Moment bounds for a linear trimer of face-sharing t₂g ions with 15 electrons

The cluster has nine orbitals and 15 electrons, with model parameters in eV:
- ions A and C: orbitals a, e and e′ at ε = 0; U = 4, J = 0.8
- ion B: orbitals a, e and e′ at ε = −2; U = 4, J = 0.8
Each atom has Σ εᵢnᵢ + U Σ nᵢ↑nᵢ↓, plus Kanamori's (U − 5J/2)nᵢnⱼ − 2J Sᵢ·Sⱼ + J(c†ᵢ↑c†ᵢ↓cⱼ↓cⱼ↑ + h.c.) for each pair of its orbitals. The hopping −t Σσ (c†ᵢσ cⱼσ + h.c.) has t = 1 for A(a)–B(a) and B(a)–C(a); t = −0.25 for A(e)–B(e), A(e′)–B(e′), B(e)–C(e) and B(e′)–C(e′).

E(S) is this finite model's lowest energy with total spin S, measured from 61.6 eV, the rounded minimum without hopping. Do high-degree operators on single atoms or bilinears between atoms give the better lower bound?

Bounds are rounded outwards (lower ones down, upper ones up). Gaps and percentages come from the printed numbers.

Writing n(s) for n electrons with spin s, the interacting atoms have these lowest energies at and near their fillings:
- A and C: 3(1/2) at 7.2; 3(3/2) at 4.8; 4(0) at 15.2; 4(1) at 13.6; 5(1/2) at 24; 6(0) at 36
- B: 5(1/2) at 14; 6(0) at 24

Without hopping, a lowest state has 4(1) on A, 6(0) on B and 5(1/2) on C, at 13.6 + 24 + 24. With it, numerical eigenvectors give E(1/2) ≤ −1.4855 and E(3/2) ≤ −1.3050. For certified lower bounds we minimize ⟨H⟩ over symmetric moments that make ⟨X†Y⟩ positive semidefinite for X and Y in one list for the whole cluster, in a state annihilated by Σnᵢ − 15, by the total Sᶻ − S and S⁺, and by operators that lead to an impossible sector. The list always has 1, c, c† and the bilinears within each atom.

One route adds the bilinears between atoms, which gives the D, Q and G conditions. The other makes each interacting atom's density matrix positive, and adds the spin-½ parts of its cubic operators c†cc and quintic ones c†c†ccc, with adjoints, in which just one orbital, a hopping one, appears an odd number of times. For example, with A's orbitals numbered in order, the commutator of c₁↑ with that atom's energy is 4n₁↓c₁↑ + 1.6n₂↑c₁↑ + 2.4n₂↓c₁↑ − 0.8S⁻₂c₁↓ + 0.8c†₁↓c₂↓c₂↑ + 1.6n₃↑c₁↑ + 2.4n₃↓c₁↑ − 0.8S⁻₃c₁↓ + 0.8c†₁↓c₃↓c₃↑. Sets that were too large or didn't converge for S = 1/2 are left out.

constraints | moments for each S | seconds | E(1/2) ≥ | E(3/2) ≥ | gap/|E(1/2)|
atomic density matrices | 227, 227 | 1.0 | −2.655 | −1.641 | 79%
those + cubic | 529, 529 | 2.6 | −1.840 | −1.3830 | 24%
those + cubic + quintic | 3567, 3567 | 389 | −1.742 | −1.3627 | 17%
DQG | 391, 391 | 0.9 | −1.5473 | −1.3225 | 4.2%
DQG + atomic density matrices | 467, 467 | 3.2 | −1.5473 | −1.3213 | 4.2%

For the doublet, which hopping takes down to −1.49 eV, the atomic route leaves 4.2 times the gap that DQG does. The trial states put the quartet 180.5 meV above the doublet, and the table proves at least 164.2 meV. These are some uncertified optimal moments for S = 1/2, each rounded on its own, where a hop is Σσ (c†c + h.c.).

mean of | first row | with cubic | DQG | last row | trial state, symmetrized
electrons in A(a) | 1.404 | 1.314 | 1.281 | 1.281 | 1.273
electrons in A(e) | 1.798 | 1.743 | 1.753 | 1.753 | 1.759
electrons in B(a) | 1.192 | 1.473 | 1.485 | 1.485 | 1.464
electrons in B(e) | 1.904 | 1.963 | 1.970 | 1.970 | 1.977
spin squared on A | 0.750 | 0.968 | 0.960 | 0.960 | 0.957
spin squared on B | 0.750 | 0.446 | 0.399 | 0.399 | 0.398
hop A(a)–B(a) | 1.388 | 1.008 | 0.987 | 0.987 | 1.019
hop A(e)–B(e) | −0.278 | −0.193 | −0.134 | −0.134 | −0.126
spin product of A and B | −0.303 | −0.188 | −0.155 | −0.155 | −0.153

Scaling every hopping changes the comparison as follows.

S | factor | E(S) ≤ | with cubic | gap | DQG | gap
1/2 | 0.25 | −0.1776 | −0.297 | 67% | −0.481 | 171%
1/2 | 0.5 | −0.5210 | −0.778 | 49% | −0.707 | 36%
1/2 | 2 | −3.9262 | −4.257 | 8.4% | −3.9590 | 0.84%
1/2 | 4 | −9.5935 | −9.854 | 2.7% | −9.6029 | 0.098%
3/2 | 0.25 | −0.2140 | −0.2303 | 7.6% | −0.480 | 124%
3/2 | 0.5 | −0.5583 | −0.5991 | 7.3% | −0.686 | 23%
3/2 | 2 | −2.9165 | −3.049 | 4.5% | −2.9246 | 0.28%
3/2 | 4 | −6.5282 | −6.708 | 2.8% | −6.5314 | 0.049%